Three qubits on a triangle with XY exchange, and one mode with tilted coupling

With Pauli matrices X, Y, Z and an untruncated oscillator a, in units of a's quantum,
H = 1.5(Z₁ + Z₂ + Z₃) + X₁X₂ + Y₁Y₂ + X₁X₃ + Y₁Y₃ + X₂X₃ + Y₂Y₃ + a†a + (0.5(X₁ − X₃) + 0.25(Z₁ − Z₃))(a + a†).
Bound the ground energy E from below, by sums of squares and by constraints on the ground state's moments.

Bounds are rounded outwards (lower ones down, upper ones up). Gaps and percentages come from the printed numbers, unless stated otherwise.

H is real and commutes with the relabelling (3 → 1, 1 → 3, a → −a). A Ritz state with up to 12 quanta gives E ≤ −4.87968097, which is S ≈ 0.380 below the uncoupled level at −4.500. Dropping the square A†A with A = 0.5(X₁ − X₃) + 0.25(Z₁ − Z₃) + a leaves −0.625 + 1.5(Z₁ + Z₂ + Z₃) + X₁X₂ + Y₁Y₂ + Y₁Y₃ + X₂X₃ + Y₂Y₃ + 1.5X₁X₃ + 0.25(X₁Z₃ + Z₁X₃) + 0.125Z₁Z₃, so E ≥ −5.1008, a gap of 0.58 S.

Any other squares A†A may be dropped too, if what remains acts on the qubits alone. Letting A combine a, a† and qubit operators of the same symmetry gives −4.9026, closing 90% of that gap. Further terms in A, the best pair first, with the runners-up in brackets:
X₁Z₂X₃a and X₁Z₂X₃a†: −4.8884, 96% closed (in their place, the pair with X₁X₃a would reach about −4.8885 and that with Z₁Z₂Z₃a −4.8900).
Y₁Y₃a and Y₁Y₃a†: −4.8828, 99% closed (in their place, the pair with Z₁Z₂Z₃a would reach about −4.8828 and that with Z₁Z₃a −4.8833).
(i(Y₁a + Y₃a)) and (i(Y₁a† + Y₃a†)): −4.8813, 99% closed (in their place, the pair with (X₁Z₂Z₃a + Z₁Z₂X₃a) would reach about −4.8813 and that with Z₁Z₂Z₃a −4.8814).

Pruned and rounded, such a certificate is H = R + Σ Qᵢⱼvᵢ†vⱼ, with Q positive semidefinite and given by its lower triangle:
v = (X₁ − X₃, i(Y₁ − Y₃), Z₁ − Z₃, i(X₁Y₃ − Y₁X₃), X₁Z₃ − Z₁X₃, i(Y₁Z₃ − Z₁Y₃), a, a†),
Q = [0.321; −0.242, 0.231; 0.168, −0.133, 0.09; −0.093, 0.089, −0.051, 0.035; 0.065, −0.097, 0.04, −0.037, 0.062; −0.062, 0.059, −0.034, 0.023, −0.025, 0.016; 0.378, −0.138, 0.18, −0.053, −0.071, −0.035, 0.908; 0.122, −0.138, 0.07, −0.053, 0.071, −0.035, 0, 0.092].
Expanding reproduces H's terms with oscillators, here up to adjoints and relabelling:
X₁a: 0.378 + 0.122 = 0.5
Z₁a: 0.18 + 0.07 = 0.25
a†a: 0.908 + 0.092 = 1
iY₁a: 0.138 − 0.138 = 0
iX₁Y₃a: 0.053 − 0.053 = 0
X₁Z₃a: −0.071 + 0.071 = 0
iY₁Z₃a: 0.035 − 0.035 = 0
What remains is R = −1.602 + 0.598(X₁ + X₃) + 0.718(Z₁ + Z₃) + 1.5Z₂ + X₁X₂ + Y₁Y₂ + X₂X₃ + Y₂Y₃ + 1.082X₁X₃ + 0.636(X₁Z₃ + Z₁X₃) + 1.134Y₁Y₃ − 0.386Z₁Z₃, whose lowest eigenvalue gives E ≥ −4.932. This short version closes 76% of the first gap.

Allowing every A that is linear in the oscillator is the same as minimizing ⟨H⟩ over moments of degree 2 with all ⟨A†A⟩ ≥ 0, and gives −4.88007. An eigenstate also has ⟨[H, O]⟩ = 0, which that optimum violates. Of the most violated cases, these four gain most, with shares from unrounded bounds:
[H, iY₂a²] = −i(X₁Y₂a − Y₂X₃a) − 0.5i(Z₁Y₂a − Y₂Z₃a) + 3X₂a² − 2iY₂a² − 2(X₁Z₂a² + Z₂X₃a²) has the mean 0.019. Imposed alone, it closes 8.0% of what is left.
[H, X₂a²] = −X₁X₂a + X₂X₃a − 0.5(Z₁X₂a − X₂Z₃a) − 2X₂a² + 3iY₂a² − 2i(Y₁Z₂a² + Z₂Y₃a²) has the mean −0.011. Imposed alone, it closes 3.4% of what is left.
[H, iY₂a†a] = 0.5i(X₁Y₂a − X₁Y₂a† − Y₂X₃a + Y₂X₃a†) + 0.25i(Z₁Y₂a − Z₁Y₂a† − Y₂Z₃a + Y₂Z₃a†) + 3X₂a†a − 2(X₁Z₂a†a + Z₂X₃a†a) has the mean 0.0095. Imposed alone, it closes 2.5% of what is left.
[H, X₁Z₂a] = −0.5Z₂ + 0.25iY₁Z₂ + 0.5X₁Z₂X₃ + 0.25X₁Z₂Z₃ − 2iY₂a − X₁Z₂a + 3iY₁Z₂a + 2i(X₁X₂Y₃a − X₁Y₂X₃a − Z₁Z₂Y₃a) + 0.5i(Y₁Z₂a² + Y₁Z₂a†a) has the mean −0.0037. Imposed alone, it closes 2.1% of what is left.
A ground state has ⟨O†[H, O]⟩ ≥ 0 as well, since O cannot lower its energy. One case limits the fourth moment:
O = a²: ⟨X₁a†²a − X₃a†²a + 0.5(Z₁a†²a − Z₃a†²a) + 2a†²a²⟩ ≤ 0.

In the table O runs over the products whose commutator fits the degree, and ⟨Oᵢ†[H, Oⱼ]⟩ is a positive matrix. A row keeps the bound from a subset of its constraints if that came out higher.
constraints | moments | lower bound | gap/S | time
degree 2: squares | 111 | −4.88007 | 0.0010 | 30 ms
and [H, O] | 111 | −4.87968098* | 2.6e-8 | 50 ms
and O†[H, O] | 111 | −4.87968098* | 2.6e-8 | 0.2 s
degree 4: squares alone | 263 | −4.88007 | 0.0010 | 0.2 s
and O†[H, O] for O = a² | 263 | −4.879698 | 4.5e-5 | 0.1 s
and [H, O] | 263 | −4.87968098* | 2.6e-8 | 0.2 s
and O†[H, O] | 263 | −4.87968098* | 2.6e-8 | 5 s
*Proved, but the solver was too inaccurate to tell whether these constraints give more.
Squares of degree 4 alone gain nothing, as their quartic terms cannot cancel. The solver's residuals are bounded with the ground state's ‖aᵏψ‖ ≤ 1.5ᵏ, which follows from taking those powers for O. Maximizing ⟨H⟩ under the last row's constraints gives E ≤ −4.87899 with no trial state.

With ⟨H⟩ held below the Ritz bound, the sixth row encloses these moments of the equal mixture of ground states:
moment | first row's optimum (uncertified) | proved
⟨Z₁⟩ | −0.748 | [−0.7488, −0.7487]
⟨Z₂⟩ | −0.985 | [−0.9852, −0.9851]
⟨X₁X₂⟩ | 0.014 | [0.0138, 0.0139]
⟨Y₁Y₂⟩ | −0.046 | [−0.0462, −0.0461]
⟨X₁X₃⟩ | −0.345 | [−0.3445, −0.3444]
⟨Y₁Y₃⟩ | −0.066 | [−0.0652, −0.0651]
⟨X₁a⟩ | −0.509 | [−0.5082, −0.5081]
⟨Z₁a⟩ | −0.107 | [−0.1065, −0.1064]
⟨a²⟩ | 0.563 | [0.5613, 0.5614]